A lower bound on the ³P energy of Co²³⁺, starting from three moments of the distance between electrons

In Co²³⁺, N = 4 electrons move around a fixed nucleus of charge Z = 27. In atomic units their nonrelativistic Hamiltonian is H = Σ h_i + Σ 1/r_ij, with h = −½∇² − Z/r and the second sum over the 6 pairs. We bound E, the lowest energy with total spin S = 1, orbital angular momentum L = 1 and even parity, in the continuum and not just in a basis set. H conserves those and the z components of S and L, so we fix them all. States and levels of H always mean those of this sector. Working is shown rounded, but the final bounds have been verified in interval arithmetic from the exact integrals. Bounds on E are rounded outwards, and the windows between them come from the printed numbers. Some other working uses unrounded values, so its last digits may not match, and a number printed as zero may only be small.

Shells and pairs
The levels of h are −Z²/2n², which is −364.5 for the K shell (1s) and −91.125 for the L shell (2s and 2p). Call everything orthogonal to them external, or X. There h ≥ −Z²/18 = −40.5. The lowest occupation of the shells is K²L², with a one-electron energy of −(5/4)Z² = −911.25. Its only ³P term comes from the configuration 1s² 2p².

The mean of any function of r₁₂ in a pair state is a combination of the direct and exchange radial integrals F^k and G^k of its k-th Legendre component. For Z = 1 these are:
integral | r₁₂ | 1/r₁₂ | 1/r₁₂²
F⁰(1s,1s) | 35/16 | 5/8 | 2/3
F⁰(1s,2s) | 1007/162 | 17/81 | 0.09007
G⁰(1s,2s) | −896/19683 | 16/729 | 512/10935
F⁰(1s,2p) | 2549/486 | 59/243 | 0.08833
G¹(1s,2p) | −896/2187 | 112/2187 | 256/3645
F⁰(2p,2p) | 1815/256 | 93/512 | 11/210
F²(2p,2p) | −165/256 | 45/512 | 2/21

They scale as 1/Z, Z and Z². Here are the pair states at Z = 27, with the mean number of pairs that the ³P term has in each.
pair | number | integrals | ⟨r₁₂⟩ | ⟨1/r₁₂⟩ | ⟨1/r₁₂²⟩
1s² ¹S | 1 | F⁰ | 0.08102 | 16.88 | 486.0
1s2s ¹S | 0 | F⁰ + G⁰ | 0.2285 | 6.259 | 99.79
1s2s ³S | 0 | F⁰ − G⁰ | 0.2319 | 5.074 | 31.53
1s2p ¹P° | 1 | F⁰ + (1/3)G¹ | 0.1892 | 7.016 | 81.46
1s2p ³P° | 3 | F⁰ − (1/3)G¹ | 0.1993 | 6.095 | 47.33
2p² ³P | 1 | F⁰ − (1/5)F² | 0.2674 | 4.430 | 24.30

The upper bound
Summed over the pairs, the repulsion is 16.88 + 7.016 + 3·6.095 + 4.430 = 46.6, so the hydrogenic state has the energy −864.6. With Z − q in place of Z in its orbitals, it has −(5/4)(Z² − q²) + 1.726(Z − q). That is least at q = 0.690, and gives E ≤ −865.2. Hydrogenic orbitals with the separate charges 26.6 for 1s and 25 for 2p give E ≤ −865.7.

A first lower bound
Bazley's inequality says that 1/r₁₂ ≥ Π(Π r₁₂ Π)⁻¹Π for any projector Π on pair states. For each pair we may choose Π according to where the other electrons are, since that commutes with everything that acts on the pair. Take Π to project on the KK, KL or LL pair states, whichever makes the number of K electrons 2. The resulting Hamiltonian conserves the occupation of the shells. With two K electrons, each pair within the K and L shells keeps a repulsion of 1/⟨r₁₂⟩. All other pairs keep nothing.

In K²L² the repulsion kept is 12.34 + 5.286 + 3·5.017 + 3.740 = 36.4, which gives an energy of −874.8. In K²LX, the K and L electrons must have spin 1/2. Of such terms, 1s² 2s ²S keeps the least repulsion, 12.34 + (1/2)·4.376 + (3/2)·4.312 = 21.0. In the same way, each other occupation that occurs in the sector has a floor under its energy.
occupation | one-electron energy ≥ | lowest term | repulsion kept | floor
K²LX | −860.6 | 1s² 2s ²S | 21.0 | −839.6
K²X² | −810.0 | 1s² ¹S | 12.3 | −797.7
KL³ | −637.9 | – | 0 | −637.9
KL²X | −587.2 | – | 0 | −587.2
KLX² | −536.6 | – | 0 | −536.6
L⁴ | −364.5 | – | 0 | −364.5
L³X | −313.9 | – | 0 | −313.9
L²X² | −263.2 | – | 0 | −263.2
Of the remaining occupations that symmetry doesn't rule out, KX³ has the lowest floor, −486.0.
Every floor is higher, so E ≥ −874.9.

Spending the spare energy
The other occupations have energy to spare, and we can trade it for more repulsion in the lowest one. Write V = 1/r₁₂, W = Π(Π r₁₂ Π)⁻¹Π and Q = 1 − Π. Bazley's inequality loses Δ = ΠVΠ − W. For any operator Y, expanding (1 − r₁₂Y)†V(1 − r₁₂Y) ≥ 0 gives V ≥ Y + Y† − Y†r₁₂Y. With Y = (1 − τ)W + τVΠ, that is V ≥ ΠVΠ − (1 − τ)²Δ + τ(QVΠ + ΠVQ). The last term takes the pair out of Π, and we remove it by completing a square with any κ > 0:
V ≥ ΠVΠ − (1 − τ)²Δ − τ²σ²/κ − κQ, where σ² = ΠV²Π − (ΠVΠ)².
The best τ is Δκ/(Δκ + σ²), which recovers τΔ. In return, a pair that is outside Π now attracts with strength κ. We use this only where the other electrons' shells are those of K²L² less a pair in Π, with its own κ and τ for KK, KL and LL pairs, and keep Bazley's inequality elsewhere.

For example, 1s2p ³P° has Δ = 6.095 − 1/0.1993 = 1.08 and σ² = 47.33 − 6.095² = 10.2. For small κ a class of pairs recovers about κΔ²/σ². Q can be divided as well. Let a pair with both electrons external pay κ′ in place of κ. If σ′² is the share of σ² that comes from such states, then σ²/κ becomes (σ² − σ′²)/κ + σ′²/κ′. Finding σ′² takes further exact integrals, beyond the three moments. Summed over the pairs:
pairs | Δ | σ² | σ′² | Δ²/σ²
KK | 4.53 | 201 | 140 | 0.10
KL | 4.96 | 62.8 | 23.3 | 0.39
LL | 0.689 | 4.68 | 2.63 | 0.10

Each other occupation pays for every pair whose removal leaves the same shells as removing a pair from K²L². Its spare energy, the height of its floor above −874.8, has to cover both that payment and the gain in the bound.
occupation | spare energy | payment
K²LX | 35.2 | 2κ_KL + κ_LL
K²X² | 77.2 | κ′_LL
KL³ | 237.0 | 3κ_KK + 3κ_KL
KL²X | 287.6 | κ_KK + 2κ_KL
KLX² | 338.2 | κ′_KL
L⁴ | 510.3 | 6κ_KK
L³X | 561.0 | 3κ_KK
L²X² | 611.6 | κ′_KK

The occupation with the least to spare for each payment is K²LX. A unit of its spare energy buys at first 0.39/2 = 0.20 from KL pairs or 0.10 from LL pairs, if κ′ = κ. It pays nothing for KK pairs, so only the other occupations limit κ_KK. We optimize the prices in several forms, to two digits, and note which occupation has the least left over.
form | κ_KK | κ_KL | κ_LL | κ′_KK | κ′_KL | κ′_LL | least left over | gain
all equal | 10 | 10 | 10 | 10 | 10 | 10 | K²LX | 3.4
only KK pairs | 78 | 0 | 0 | 78 | 0 | 0 | KL³ | 2.9
only KK and KL pairs | 63 | 14 | 0 | 63 | 14 | 0 | KL³ | 5.3
only KK and LL pairs | 77 | 0 | 31 | 77 | 0 | 31 | K²LX | 3.4
κ′ = κ in each class | 65 | 12 | 4.1 | 65 | 12 | 4.1 | KL³ | 5.4
all free | 64 | 12 | 3.8 | 600 | 330 | 70 | K²X² | 6.9

The proof
KK pairs: σ²/κ is 61.6/64 + 140/600 = 1.19, so take τ = 0.79 ≈ 4.53/(4.53 + 1.19). The loss is 0.21²·4.53 + 0.79²·1.19 = 0.946.
KL pairs: σ²/κ is 39.4/12 + 23.3/330 = 3.36, so take τ = 0.60 ≈ 4.96/(4.96 + 3.36). The loss is 0.40²·4.96 + 0.60²·3.36 = 2.00.
LL pairs: σ²/κ is 2.05/3.8 + 2.63/70 = 0.577, so take τ = 0.54 ≈ 0.689/(0.689 + 0.577). The loss is 0.46²·0.689 + 0.54²·0.577 = 0.314.
So K²L² keeps a repulsion of 46.6 − 3.3 = 43.3, for an energy of −867.9. After paying, the lowest other floors are −797.7 − 70 = −867.7 for K²X², −839.6 − 2·12 − 3.8 = −867.4 for K²LX and −536.6 − 330 = −866.6 for KLX².

Result
−868.0 ≤ E ≤ −865.7. The window of 2.3 is 4.9% of the hydrogenic state's repulsion, where Bazley's inequality alone left 9.2. For comparison, we try the hydrogenic states of four other terms, each at its best q. Only 1s² 2s² with 1s² 2p² ¹S comes out below our window. It has a repulsion of 1.559Z, so with q = 0.624 its energy is at most −869.6. That proves that the lowest ³P state lies at least 1.6 above the lowest ¹S state.